Bosons at fillings 2/3, 1 and 6 of the lowest Landau level, with V₀ = 1, V₂ = 0.1, V₄ = 0.1 and V₆ = 0.2

Spinless bosons on the infinite plane are confined to the lowest Landau level, with ν particles per flux quantum. A pair with relative angular momentum m costs Vₘ, with V₀ = 1, V₂ = 0.1, V₄ = 0.1 and V₆ = 0.2, and all others zero. We bound e, the least energy per particle, in this projected model.

Bounds are rounded outwards: lower ones down, and upper ones (the trial states' energies) up. Gaps and percentages come from the printed numbers.

The guiding centres Rⱼ have a structure factor s = ⟨|Σⱼ exp(ik·Rⱼ)|²⟩/N ≥ 0, averaged over angles and without the mean density's peak. Write x = k² and [f] = ∫s f exp(−x/2) dx. A particle has on average aₘ = 2ν − 2(−1)ᵐ + [Lₘ] ≥ 0 partners of relative angular momentum m, with Laguerre's Lₘ(x). The statistics make aₘ = 0 for odd m. With U = L₀ + 0.1L₂ + 0.1L₄ + 0.2L₆ = 7/5 − (9/5)x + (37/20)x² − (11/15)x³ + (31/240)x⁴ − (1/100)x⁵ + (1/3600)x⁶, e = ½ΣVₘaₘ = 1.4ν − 1.4 + [U]/2. Since s ≥ 0, any W ≤ U has [W] ≤ [U]. A certificate is a W whose moment the constraints bound from below. Interval arithmetic proves each inequality for all x > 0.

ν = 2/3.
W = 0.662L₀ − 0.186L₁ − 0.049L₃ + 0.076L₄ − 0.009L₅ + 0.196L₆ = 0.69 − 1.102x + 3.159x²/2 − 4.085x³/6 + 2.971x⁴/24 − 1.167x⁵/120 + 0.196x⁶/720 ≤ U

x | 0.5 | 1 | 2 | 3.6 | 6.8 | 10 | 14.7
U | 0.879 | 0.836 | 1.098 | 0.935 | 2.366 | 4.511 | 15.39
W | 0.456 | 0.601 | 1.044 | 0.933 | 2.359 | 4.426 | 14.98

So [W] = 2.356 − 1.38ν + 0.662a₀ + 0.076a₄ + 0.196a₆, and e ≥ −7/15 + 0.718 = 377/1500.

ν = 1.
W = −0.33L₁ − 0.02L₃ + 0.09L₄ + 0.2L₆ = −0.06 − 1.17x + 3.48x²/2 − 4.34x³/6 + 3.09x⁴/24 − 1.2x⁵/120 + 0.2x⁶/720 ≤ U

x | 0.5 | 1 | 2 | 4 | 6.5 | 10 | 13.9
U | 0.879 | 0.836 | 1.098 | 0.831 | 1.962 | 4.511 | 0.771
W | −0.293 | −0.094 | 0.531 | 0.664 | 1.952 | 4.184 | −1.883

So [W] = 1.28 + 0.12ν + 0.09a₄ + 0.2a₆, and e ≥ 0.7.

ν = 6.
W = −0.22L₁ − 0.07L₃ − 0.05L₅ + 0.13L₆ = −0.21 − 0.1x + 1.24x²/2 − 2.03x³/6 + 1.7x⁴/24 − 0.73x⁵/120 + 0.13x⁶/720 ≤ U

x | 0.5 | 1 | 2 | 4 | 6.2 | 13.3
U | 0.879 | 0.836 | 1.098 | 0.831 | 1.606 | −3.033
W | −0.143 | 0.037 | 0.314 | 0.300 | 1.558 | −3.734

So [W] = 0.94 + 0.42ν + 0.13a₆, and e ≥ 7 + 1.73 = 8.73.

From above, a condensate with one vortex in each cell of area 2π has e = νΣU(G²) exp(−G²/2), over all reciprocal vectors. The triangular lattice's first shells, of six each, have G² = 4π/√3 times 1, 3 and 4, where U = 3.040, 2951 and 35300. The table sums all shells, unrounded, and its rectangular lattice is the best of 93 shapes tried. Laughlin's 1/p state has aₘ = 0 for m < p, so its energy is at most the largest that the constraints then allow.

State | ν = 2/3 | ν = 1 | ν = 6
triangular vortex lattice | 1.55 | 2.33 | 13.94
square vortex lattice | 1.27 | 1.90 | 11.40
rectangular vortex lattice, sides 1 : √2.25 | 1.26 | 1.89 | 11.33
domains of Laughlin's 1/2 and a vortex lattice | 1.28 (lattice at ν = 3/4) | 2.11 (lattice at ν = 5/4) | –

Optimized lower bounds follow, first from the pair constraints up to a given m, and last with one group of them left out.

Constraints | ν = 2/3 | ν = 1 | ν = 6 | Time
m ≤ 6 | 0.25 | 0.72 | 8.82 | 0.03 s
m ≤ 7 | 0.25 | 0.72 | 8.82 | 0.02 s
m ≤ 11 | 0.28 | 0.82 | 9.18 | 0.04 s
m ≤ 15 | 0.29 | 0.83 | 9.20 | 0.05 s
m ≤ 19 | 0.29 | 0.84 | 9.23 | 0.07 s
m ≤ 19 without the statistics' zeros | 0 | 0 | 6.86 | –
m ≤ 19 without aₘ ≥ 0 | −0.08 | 0.47 | 8.65 | –

With gaps relative to the best trial energy:
At ν = 2/3, 0.29 ≤ e ≤ 1.26 (77%).
At ν = 1, 0.84 ≤ e ≤ 1.89 (56%).
At ν = 6, 9.23 ≤ e ≤ 11.33 (19%).

The first amplitudes at the relaxations' optima are uncertified, and 0 means under 0.0005.

m | 0 | 2 | 4 | 6
ν = 2/3: aₘ with pair constraints | 0 | 5.03 | 0.96 | 0
in the best trial state | 1.69 | 2.89 | 3.74 | 0.81
ν = 1: aₘ with pair constraints | 0.77 | 6.82 | 2.27 | 0
in the best trial state | 2.54 | 4.33 | 5.60 | 1.21
ν = 6: aₘ with pair constraints | 12.86 | 32.34 | 23.63 | 0
in the best trial state | 15.23 | 26.00 | 33.63 | 7.29